Replacing the long-range repulsion in an acyclic C₁₂H₁₄ non-Kekulé diradical by a short-range lower bound

The molecule is C₁₂H₁₄, with the SMILES [CH2]C(=C)C(=C)C(=CC=C)C([CH2])=C. Its 12 carbons, numbered in that order, have one π orbital each, and the 11 bonds are 1–2–3, 4–5, 6–7–8–9, 10–11, 2–4, 4–6, 6–10 and 10–12. The Hamiltonian is H = −t Σ hᵢⱼ + U Σ nᵢ↑nᵢ↓ + Σ Vᵢⱼ(nᵢ − 1)(nⱼ − 1), where hᵢⱼ = Σσ (c†ᵢσ cⱼσ + h.c.) hops along a bond. Here t = 2.4 eV and U = 11.26 eV. The geometry is idealized as flat, with bonds of 1.4 Å and 120° angles; 1–2–4–5, 2–4–6–10, 4–6–7–8, 4–6–10–11 and 6–7–8–9 are trans. The last sum has each pair of atoms once. At r Å apart, Vᵢⱼ is Ohno's form U/√(1 + (Ur/14.4)²) rounded to 0.01 eV, which at the shortest distances gives 7.59 eV at 1.40 Å, 5.25 eV at 2.425 Å and 4.68 eV at 2.80 Å.

E₀ is the lowest energy of this finite Pariser–Parr–Pople model with 12 π electrons. How much of the repulsion can a short-range model keep, while staying below it as an operator?

Bounds are rounded outwards (lower ones down, upper ones up), and the uniform repulsion W is rounded down. Errors come from the printed numbers.

Up to one-body terms the repulsion is ½Σᵢⱼ Vᵢⱼnᵢnⱼ, with Vᵢᵢ = U. Some of its rows are:
atom 1: 11.26, 7.59, 5.25, 5.25, 3.67, 4.68, 5.25, 3.67, 3.28, 3.28, 2.77, 2.77
atom 2: 7.59, 11.26, 7.59, 7.59, 5.25, 5.25, 4.68, 3.28, 2.77, 3.67, 2.87, 3.28
atom 3: 5.25, 7.59, 11.26, 5.25, 4.68, 3.67, 3.28, 2.51, 2.20, 2.87, 2.31, 2.77
atom 4: 5.25, 7.59, 5.25, 11.26, 7.59, 7.59, 5.25, 3.67, 2.87, 5.25, 3.67, 4.68
atom 5: 3.67, 5.25, 4.68, 7.59, 11.26, 5.25, 3.67, 2.87, 2.31, 4.68, 3.28, 5.25
atom 6: 4.68, 5.25, 3.67, 7.59, 5.25, 11.26, 7.59, 5.25, 3.67, 7.59, 5.25, 5.25

Put xᵢ = nᵢ − 1, so that Σxᵢ = 0; all eigenvalues below are on such neutral vectors. If V − W is positive semidefinite on them, dropping ½x·(V − W)x can only lower the energy. This is Onsager's argument, and it leaves the repulsion W and a one-body potential. The simpler model's ground state, tried in the full H, also gives an upper bound. A uniform on-site W can be as large as V's least eigenvalue, 1.711 eV, whose charge pattern is (0.09, −0.36, 0.12, 0.52, −0.17, −0.55, 0.25, −0.09, 0.02, 0.38, −0.10, −0.11). With W = 1.71 eV, the dropped term's mean in H's numerical ground state is spread over V's eigenvectors as follows.

eigenvalue v | ⟨x²⟩ along it | ½(v − 1.71)⟨x²⟩
1.711 | 0.6491 | 0.0003
2.151 | 0.6226 | 0.137
2.540 | 0.5532 | 0.230
3.238 | 0.5197 | 0.397
4.240 | 0.4814 | 0.609
5.019 | 0.2494 | 0.413
5.707 | 0.2635 | 0.527
7.913 | 0.1706 | 0.529
8.431 | 0.1489 | 0.500
14.499 | 0.0835 | 0.534
17.937 | 0.0366 | 0.297

A small semidefinite program then chooses, for each of three ranges, a W that is positive semidefinite on neutral vectors and makes that mean nearly least, and V − W ⪰ 0 is checked exactly after rounding. The longest-ranged W is not shown. The table has each entry where some W isn't 0.

atom or pair | V | W on-site | W up to one bond
1 | 11.26 | 4.46 | 4.20
2 | 11.26 | 0.43 | 4.08
3 | 11.26 | 4.78 | 5.62
4 | 11.26 | 1.46 | 4.19
5 | 11.26 | 3.23 | 4.57
6 | 11.26 | 1.62 | 3.55
7 | 11.26 | 2.38 | 3.81
8 | 11.26 | 1.08 | 3.41
9 | 11.26 | 4.75 | 6.47
10 | 11.26 | 0.75 | 4.43
11 | 11.26 | 5.00 | 5.23
12 | 11.26 | 4.64 | 4.13
1–2 | 7.59 | 0 | 1.09
2–3 | 7.59 | 0 | 1.53
2–4 | 7.59 | 0 | 1.27
4–5 | 7.59 | 0 | 1.32
4–6 | 7.59 | 0 | 1.11
6–7 | 7.59 | 0 | 1.07
6–10 | 7.59 | 0 | 1.10
7–8 | 7.59 | 0 | 0.87
8–9 | 7.59 | 0 | 1.55
10–11 | 7.59 | 0 | 1.71
10–12 | 7.59 | 0 | 1.45

Each interacting model's energy is certified by Barta's inequality in Lieb's cone of spin-reflection-positive states, in about 7.2 s. The best determinant found, which breaks spin symmetry with |n↑ − n↓| up to 0.71, gives −21.292 eV, which is 1.430 eV above the last row's upper bound. Errors are measured from that bound, as shares of this correlation energy.

W | largest eigenvalue of V − W | dropped term's mean in H's state | Σ⟨nᵢ↑nᵢ↓⟩ in the simpler model | E₀ ≥ | E₀ ≤ | lower bound's error
none (Hartree) | 17.94 | 7.403 | degenerate | −32.138 | – | 658%
uniform on-site | 16.23 | 4.173 | 2.39 | −27.744 | −21.593 | 351%
on-site | 15.32 | 2.668 | 2.13 | −25.809 | −22.175 | 216%
up to one bond | 11.25 | 1.426 | 2.05 | −24.306 | −22.524 | 111%
up to two bonds | 8.07 | 0.885 | 1.99 | −23.690 | −22.619 | 68%
all of V | 0.00 | 0.000 | 1.89 | −22.723 | −22.722 | –

Cutting V off in the fluctuations x, while keeping the one-body potential, isn't safe. Taking U alone or U and the bonds' Vᵢⱼ as W leaves least eigenvalues of −9.55 and −11.64 eV in V − W, and gives energies of about −13.145 and −25.656 eV, the first of which is above E₀.